Frustrating spins 1 on a 9-site fragment of the body-centred cubic lattice

All 9 sites have spin s = 1. H = Σ J Sᵢ·Sⱼ over 12 bonds:
J = 2 on 1–4, 1–5, 2–5, 4–8, 4–9, 5–9
J = −1 on 1–3, 1–6, 3–7, 3–9, 6–9
J = x on 2–6
As x rises from 0, bound the first point x* at which the ground state's total spin changes.

Bounds are rounded outwards (lower ones down, upper ones up), and the intercepts and slopes of the states' lines are rounded up. Percentages come from the printed bounds.

Write H = A + xB. For x ≤ 0, Lieb–Mattis applies to the sublattices {1,2,3,6,7,8,9} and {4,5}, of spins 7×1 = 7 and 2×1 = 2, so S = 5. Let E be the lowest energy with S = 5, and F that of the other 9 sectors. Certified diagonalization (0.4 s) gives, at x = 0:
S | multiplets | energy ≥ | slope ⟨B⟩ ≤
1 | 603 | −16.666 | 0.933
2 | 750 | −17.652 | 0.931
3 | 672 | −18.714 | 0.927
4 | 468 | −19.514 | 0.926
5 | 258 | −20.251 | 0.924
6 | 111 | −15.468 | 0.939
7 | 36 | −9.436 | 0.964
8 | 8 | −1.985 | 0.990
The 2 sectors left out have energy ≥ −15.079.

Split B into solvable pieces:
  S₂·S₆ ≥ −1×(1 + 1) = −2
So B ≥ −2. By Weyl, F ≥ −19.514 − 2x while E's state at x = 0 gives E ≤ −20.25 + 0.924x, so x* ≥ 0.736/2.924 ≥ 0.251.

E and F are concave, so they lie above their chords and below their states' lines ⟨A⟩ + x⟨B⟩. The spin holds while one of E's lines is under F's chords, and has changed once one of F's lines is under E's chords. A coarse scan first finds the spin changed at x = 1, so start there.
x = 1: E ≥ −19.36 with line −20.202 + 0.844x, and F ≥ −19.64 (S = 4) with line −18.562 − 1.077x.
  −20.202 + 0.844x minus F's chord is −0.688 at 0 and 0.282 at 1, so x* ≥ 1×0.688/0.97 ≥ 0.70.
  −18.562 − 1.077x minus E's chord is 1.689 at 0 and −0.279 at 1, so x* ≤ 1×1.689/1.968 ≤ 0.86.
x = 0.8: E ≥ −19.531 with line −20.224 + 0.868x, and F ≥ −19.426 (S = 4) with line −18.571 − 1.066x.
  [0, 0.8] is safe: at worst, at 0.8, −19.529 < −19.426.
  −20.224 + 0.868x minus F's chord is −0.1036 at 0.8 and 0.284 at 1, so x* ≥ 0.8 + 0.2×0.1036/0.3876 ≥ 0.8534.
  −18.562 − 1.077x minus E's chord is 0.1074 at 0.8 and −0.279 at 1, so x* ≤ 0.8 + 0.2×0.1074/0.3864 ≤ 0.8556.

So 0.8534 ≤ x* ≤ 0.8556. The width is 0.26% of the lower end, and Weyl's bound reached 29% of that end. Classical spins start to cant near 0.800. Further diagonalization finds a ground state with S = 4 at x = 0.858, 1, 1.5 and 2; S = 3 at x = 3, 5 and 10.